Lehmann's bounds on two ¹Σg⁺ levels of B₂⁸⁺ at R = 1.25 bohr

Two electrons move in the continuum around fixed nuclei: B(1) and B(2) are a distance R apart, where R = 1.25. In atomic units Ĥ = h₁ + h₂ + 1/r₁₂, with h = −∇²/2 − 5/r_B(1) − 5/r_B(2). Energies omit the nuclear repulsion, 25/1.25 = 20. The point group is D∞h, of whose rotations about the z axis only multiples of 45° are used to sort the states. In the sector ¹Σg⁺ (totally symmetric), the levels are E₀ ≤ E₁ ≤ …, with each multiplet counted once. Enclose the lowest few together.

Energy bounds are rounded outwards (lower ones and ρ down, upper ones up), and certified gaps are rounded up. The height above E₀ and its percentage come from the printed bounds.

The states of h below −2.53 are counted by the eigenvalues above 1 of its Birman–Schwinger kernel. Expanding that in 1300 Sturmians, with a bound on the rest, shows that eigenvalue number 28 is at most 0.972, so there are only 27: 5×σg + 4×σu + 3×πu + 2×πg + 2×δg + δu + φu. Gaussian orbitals |i⟩ approximate those, and πu + 2×σg + 2×σu + πg more allow for correlation. Bounds on their residuals prove h ≥ Σ eᵢ|i⟩⟨i| − 2.53(1 − P), where P projects on all 35. These are the main ones used below, with their radius about the centre of charge and their e:

orbital | √⟨r²⟩ | e
1σg | 0.683 | −16.753
1σu | 0.707 | −16.319
2σg | 0.765 | −7.808
3σg | 1.4 | −6.093
2σu | 1.5 | −5.636
4σg | 1.8 | −3.881
5σg | 2.4 | −3.308

Without repulsion a configuration has its bare energy, the sum of its e. A state with an electron outside P is only known to lie above −16.753 − 2.53 = −19.283, a ceiling on every bound from these orbitals. Bazley's projection restores part of the repulsion: by Cauchy–Schwarz, 1/r₁₂ is at least the operator that is (Q r₁₂ Q)⁻¹ on a set Q of configurations and 0 elsewhere, so that replacement lowers every level.

Alone in Q, a configuration is lifted by 1/⟨r₁₂⟩, which is less than its true ⟨1/r₁₂⟩, while the others stay at their bare energies. The lowest few are:

sector | configuration | bare | ⟨r₁₂⟩ | bare + 1/⟨r₁₂⟩ | ⟨1/r₁₂⟩
¹Σg⁺ | (1σg)² | −16.753 − 16.753 = −33.506 | 0.8450 | −32.32 | 1.94
¹Σg⁺ | (1σu)² | −16.319 − 16.319 = −32.638 | 0.8642 | −31.48 | 2.02
¹Σg⁺ | 1σg 2σg | −16.753 − 7.808 = −24.561 | 0.9196 | −23.47 | 1.54
¹Σg⁺ | 1σg 3σg | −16.753 − 6.093 = −22.846 | 1.401 | −22.13 | 0.979
¹Σg⁺ | 1σu 2σu | −16.319 − 5.636 = −21.955 | 1.484 | −21.28 | 0.976
¹Σg⁺ | 1σg 4σg | −16.753 − 3.881 = −20.634 | 1.801 | −20.08 | 0.744
¹Σg⁺ | 1σg 5σg | −16.753 − 3.308 = −20.061 | 2.368 | −19.64 | 0.557

That projection supplies a ρ ≤ Eₙ. Take the lowest n Ritz functions ψ of K correlated Gaussians, with upper bounds λ and residuals r = (Ĥ − λ)ψ. If their matrix of (Ĥ − x)(Ĥ − ρ) has k negative eigenvalues, then at least k levels lie between x and ρ, so Eₙ₋ₖ > x. That is Lehmann's bound. Even with half its kinetic energy, h is certified to stay above −33. So with T the electrons' kinetic energy and any s > 0, Ĥ + c ≥ (T + s)/2 for c = 66 + s/2. Dividing the product by Ĥ + c gives a weighted bound, in which (ρ + c)μ takes the place of ‖r‖² when x is near λ, for a certified μ ≥ 2⟨r|(T + s)⁻¹|r⟩. For comparison, "one by one" estimates the gap from applying that to single functions from the top down, each taking as its ρ the better of the result for the level above and Bazley's bound on it.

¹Σg⁺ has 7·8/2 (σg⊗σg) + 6·7/2 (σu⊗σu) + 4·5/2 (πu⊗πu) + 3·4/2 (πg⊗πg) + 2·3/2 (δg⊗δg) + 1·2/2 (δu⊗δu) + 1·2/2 (φu⊗φu) = 70 configurations. With Q made from the lowest orbitals:

orbitals | size of Q | E₀ ≥ | E₁ ≥ | E₂ ≥
1 | 1 | −32.638 | −32.323 | −24.561
2 | 2 | −32.394 | −30.684 | −24.561
3 | 4 | −32.389 | −30.618 | −23.404
5 | 5 | −32.387 | −30.614 | −23.395
8 | 9 | −32.375 | −30.599 | −23.390
12 | 16 | −32.375 | −30.553 | −23.360
18 | 29 | −32.371 | −30.546 | −23.330
27 | 39 | −32.370 | −30.536 | −23.330
31 | 54 | −32.361 | −30.457 | −23.223
35 | 70 | −32.349 | −30.293 | −23.205

Take n = 2, ρ = −23.205, s = 20 and c = 76. In brackets is each Ritz value's gap to its weighted lower bound, with both rounded outwards:

K | λ₀ | λ₁ | seconds
8 | −32.277 (0.841) | −29.798 (2.697) | 0.3
16 | −32.314 (0.164) | −29.984 (0.357) | 0.6
32 | −32.325 (0.019) | −30.004 (0.026) | 1.5
64 | −32.3263 (0.0012) | −30.0053 (0.0020) | 4.3
128 | −32.326400 (0.000082) | −30.00546 (0.00017) | 13
256 | −32.326404 (0.000019) | −30.005469 (0.000024) | 45

At K = 256, the certified gaps compare with the estimates from the matrix's diagonal alone:

level | ‖r‖²/(ρ − λ) | unweighted gap | μ(ρ + c)/(ρ − λ) | weighted gap | one by one
E₀ | 2.92/9.121404 ≈ 0.32 | 0.33 | 3.12×10⁻⁶·52.795/9.121404 ≈ 1.8×10⁻⁵ | 0.000019 | 6.2×10⁻⁵
E₁ | 3.28/6.800469 ≈ 0.48 | 0.49 | 3.08×10⁻⁶·52.795/6.800469 ≈ 2.4×10⁻⁵ | 0.000024 | 2.4×10⁻⁵

level | leading configurations (uncertified) | best enclosure | height above E₀
E₀ | (1σg)² 69%, (1σu)² 30% | [−32.326423, −32.326404] | —
E₁ | (1σu)² 68%, (1σg)² 29% | [−30.005493, −30.005469] | [2.320911, 2.320954] (±0.00093%)